The ground-state spin of Fe₇ as a sulfide-bridged trigonal prism with one end capped

Sites 1, 5, 6, 7 are Fe³⁺ (s = 5/2); sites 2, 3, 4 are Fe²⁺ (s = 2). H = Σ J Sᵢ·Sⱼ over 12 bonds (model values, cm⁻¹):
J = 300 on 5–6, 5–7, 6–7
J = 100 on 1–2, 1–3, 1–4, 2–5, 3–6, 4–7
J = 50 on 2–3, 2–4, 3–4
Without diagonalizing, which total spin from 0 to 16 has the least energy E(S)? M is the total Sᶻ.

Bounds are rounded outwards (lower ones down, upper ones up) unless marked “about”. Differences and the percentage come from the printed bounds.

Lieb–Mattis fails on the loop 1–2–3–1, with its 3 antiferromagnetic bonds. A best collinear state turns 3, 4, 5 down and frustrates 1–2, 3–4, 6–7, for an energy −9225 + 2×2575 = −4075 and |M| = 3.

S(A) sums the spins on the sites A, and a ⊗ b → c gives the sizes of two spins and of their sum. In a coupled state Sᵢ acts as gᵢS(A) (projection theorem), with g = 1 at first. Joining A to B adds the energy K times the product S(A)·S(B), where K = Σ J gᵢgⱼ over the bonds between them:
  Align S(1,5) to 5: g = 1/2.
  Align S(3,7) to 9/2: g = 4/9 for s = 2 and 5/9 for s = 5/2.
  Align S(4,6) to 9/2: g = 4/9 for s = 2 and 5/9 for s = 5/2.
  S(1,5) with S₂, 5 ⊗ 2 → 3: product (12 − 30 − 6)/2 = −12, K = 2×100×(1/2) = 100, energy −1200; g scales by (30 − 12)/12 = 3/2 and −1/2.
  S(1,2,5) with S(3,7), 3 ⊗ 9/2 → 9/2: product (24.75 − 12 − 24.75)/2 = −6, K = 100×(4/9)×(3/4) + 50×(−1/2)×(4/9) + 300×(5/9)×(3/4) = 1325/9, energy −2650/3; g scales by (12 − 6)/24.75 = 8/33 and 25/33.
  S(1,2,3,5,7) with S(4,6), 9/2 ⊗ 9/2 → 0: product (0 − 24.75 − 24.75)/2 = −24.75, K = 134300/891, energy −33575/9.
So min E ≤ −1200 − 2650/3 − 33575/9 = −52325/9, with S = 0. A matrix-product state certifies E(0) ≤ −6163.9. Any sector with a lower bound above that is out.

Split H − 525M into solvable pieces, whose minima add up to a lower bound. M′ is a piece's own M:
  100 S₂·S₅ − 175M′ is least at 2 ⊗ 5/2 → 3/2: 100×(−5.5) − 175×(3/2) = −812.5; likewise S₃·S₆ and S₄·S₇
  25 S(1,2,3)² − 175M′ is least at spin 5/2: 25×8.75 − 175×(5/2) = −218.75; likewise S(1,2,4)² and S(1,3,4)²
  150 S(5,6,7)² − 350M′ is least at spin 1/2: 150×0.75 − 350×(1/2) = −62.5
Bonds in several pieces get their full J: 2×50 = 100 on 1–2 (and bonds equivalent by symmetry). The pieces' fields total 3×175 = 525 on 1, 2, 3, 4; 350 + 175 = 525 on 5, 6, 7. Subtract the squares' s(s+1) terms, 5493.75. The sum is −3×812.5 − 3×218.75 − 62.5 − 5493.75 = −8650, so at M = S, E(S) ≥ −8650 + 525S. That reaches −6163.9 at S ≈ 4.74, and excludes S ≥ 5.

A moment bound minimizes ⟨H⟩ requiring only ⟨O†O⟩ ≥ 0 for spin polynomials O of a given degree (at degree 3, scalars and vectors on connected sites), and that S² acts as S(S+1) in the moments used. Optimality adds two facts about a sector's lowest state: ⟨[H, Sᵢ·Sⱼ×Sₖ]⟩ = 0, and ⟨[O, [H, O]]⟩ ≥ 0 for O = Σ c Sᵢ·Sⱼ. Certified bounds on E(S) (costs are for S = 0), with a dash where one wasn't run:
S | multiplets | degree 1 (6 moments, <0.1 s) ≥ | degree 2 (56, <0.1 s) ≥ | + optimality (56, <0.1 s) ≥ | + degree 3 (286, 0.9 s) ≥ | trial ≤
0 | 381 | −7052.4 | −6325.7 | −6311.4 | −6206.3 | −6163.9
1 | 1090 | −6971.0 | −6258.5 | −6241.8 | −6140.0 | −6096.1
2 | 1650 | −6804.9 | −6098.3 | – | – | –
3 | 1995 | −6555.9 | −5850.0 | – | – | –
4 | 2105 | −6223.9 | −5513.4 | – | – | –
The spins not listed are already excluded.

Degree 1 removes none; degree 2 removes S = 2, 3 and 4; optimality removes none; degree 3 removes S = 1. E(0) is enclosed to 42.4 cm⁻¹ (0.69% of 6163.9). So the ground state has S = 0, and not the collinear 3. The lowest level of another spin lies between −6140 + 6163.9 = 23.9 and −6096.1 + 6206.3 = 110.2 cm⁻¹ higher. In H − hM, no higher spin crosses before h = 23.9 cm⁻¹, about 26 T at g = 2 (0.9337 cm⁻¹ per tesla).

Uncertified, symmetrized ⟨Sᵢ·Sⱼ⟩ at S = 0 in the last relaxation (trial state in brackets), for one bond of each symmetry class: −3.24 (−3.20) on 1–2, −0.83 (−0.88) on 2–3, −5.06 (−4.93) on 2–5, −3.99 (−3.99) on 5–6.